A donor beside a square quantum well

An electron between hard walls at z = 0 and 1 has H = ½p² − 1/r, with r measured from z = −0.25 on the axis, in effective atomic units. In the continuum, enclose E, the third level with L_z = 0, measured from ½π².

Bounds are rounded outwards (lower ones down, upper ones up), with the costs Δ rounded down, and θ and the lowest K up. Percentages come from the printed bounds, and the one after “at most” is rounded up.

With ρ the distance in the plane, 1/r ≤ 1/ρ gives the two-dimensional level n = 5/2, E ≥ −2/25.

Subband n is sin(nπz). The next six subbands, 2, 3, 4, 5, 6 and 7, cost 3, 8, 15, 24, 35 and 48 times ½π² more than the lowest, or at least Δ = 14.8, 39.4, 74, 118, 172 and 236. Hydrogen's ground state gives ⟨1/r⟩ ≤ √(2⟨K⟩) for the whole kinetic energy K. The ratio of that bound to K's excess over the threshold falls as K grows. So in the higher subbands it is greatest at their lowest K, about 19.8, where it's √39.6/14.8 ≤ θ = 0.43. So 0.57Δ is left after the attraction. Let V(ρ) be the elements of 1/r from the lowest subband, with V₁ the diagonal one. Keeping that subband alone, the planar well of depth V₁ bounds E from above. Completing a square with each higher subband's remaining cost gives the deeper well W = V₁ + ΣV²/(0.57Δ), which bounds it from below. The table shows three of the V. Its W sums five, unrounded, and charges the rest of the variance to the sixth Δ.
ρ | 1/ρ | V₁ | V to 2 | V to 3 | V to 4 | variance of 1/r | W | 0.98/ρ + 0.0021
0.04 | 25.0 | 1.42 | 0.37 | 0.11 | 0.066 | 0.16 | 1.44 | 24.5
0.08 | 12.5 | 1.41 | 0.36 | 0.11 | 0.064 | 0.15 | 1.43 | 12.3
0.2 | 5.00 | 1.36 | 0.32 | 0.086 | 0.048 | 0.11 | 1.37 | 4.90
0.4 | 2.50 | 1.21 | 0.23 | 0.042 | 0.024 | 0.055 | 1.22 | 2.45
0.8 | 1.25 | 0.916 | 0.10 | 0.0046 | 0.0064 | 0.010 | 0.917 | 1.23
2 | 0.500 | 0.467 | 0.014 | −0.0012 | 9.2e-4 | 1.9e-4 | 0.467 | 0.492
3 | 0.333 | 0.323 | 0.0045 | −5.3e-4 | 3.3e-4 | 2.1e-5 | 0.323 | 0.329
7 | 0.143 | 0.142 | 3.9e-4 | −5.3e-5 | 3.0e-5 | 1.5e-7 | 0.142 | 0.142
20 | 0.0500 | 0.0500 | 1.7e-5 | −2.4e-6 | 1.3e-6 | 2.9e-10 | 0.0500 | 0.0511
30 | 0.0333 | 0.0333 | 5.0e-6 | −7.0e-7 | 4.0e-7 | 2.6e-11 | 0.0333 | 0.0348
The last column is proved to exceed W, so E ≥ −0.0021 − 0.98²/(2·2.5²) ≥ −0.0790. The mean squared separation along z is 1·(31/48 − 0.5/π²) ≈ 0.595, so far out V₁ ≈ 1/ρ − 0.298/ρ³.

Fine staircases put V₁'s level between −0.058106 and −0.058037, so E ≤ −0.058037. All the V² add up to the variance of 1/r in the lowest subband, so W's sum can stop after a few terms, with the remainder charged to the next Δ:
terms | next Δ | lower | gap/binding | seconds
0 | 14.8 | −0.058163 | 0.22% | 0.7
1 | 39.4 | −0.058161 | 0.21% | 0.7
2 | 74 | −0.058161 | 0.21% | 0.7
3 | 118 | −0.058161 | 0.21% | 0.7
5 | 236 | −0.058161 | 0.21% | 0.6
So one subband misses at most 0.22% of the binding energy, which is taken at the upper bound. The staircases' own error is 56% of the last gap.

The one-subband state has ⟨ρ⟩ ≈ 13.0 and ⟨V₁⟩ ≈ 0.106, and ⟨V²⟩/Δ is 4.4e-4/14.8 ≈ 3.0e-5 for 2, 1.9e-5/39.4 ≈ 4.8e-7 for 3, 6.6e-6/74 ≈ 8.9e-8 for 4, 1.1e-6/118 ≈ 9.3e-9 for 5 and 6.1e-7/172 ≈ 3.5e-9 for 6 (uncertified).

Scaling the whole geometry, with each E measured from its own subband:
width | θ | lower | upper | gap/binding
0.3 | 0.13 | −0.0682636 | −0.0682164 | 0.069%
0.6 | 0.26 | −0.0628892 | −0.0628150 | 0.12%
0.8 | 0.35 | −0.0603018 | −0.0602054 | 0.16%
1 | 0.43 | −0.058161 | −0.058037 | 0.21%
1.2 | 0.52 | −0.056335 | −0.056175 | 0.28%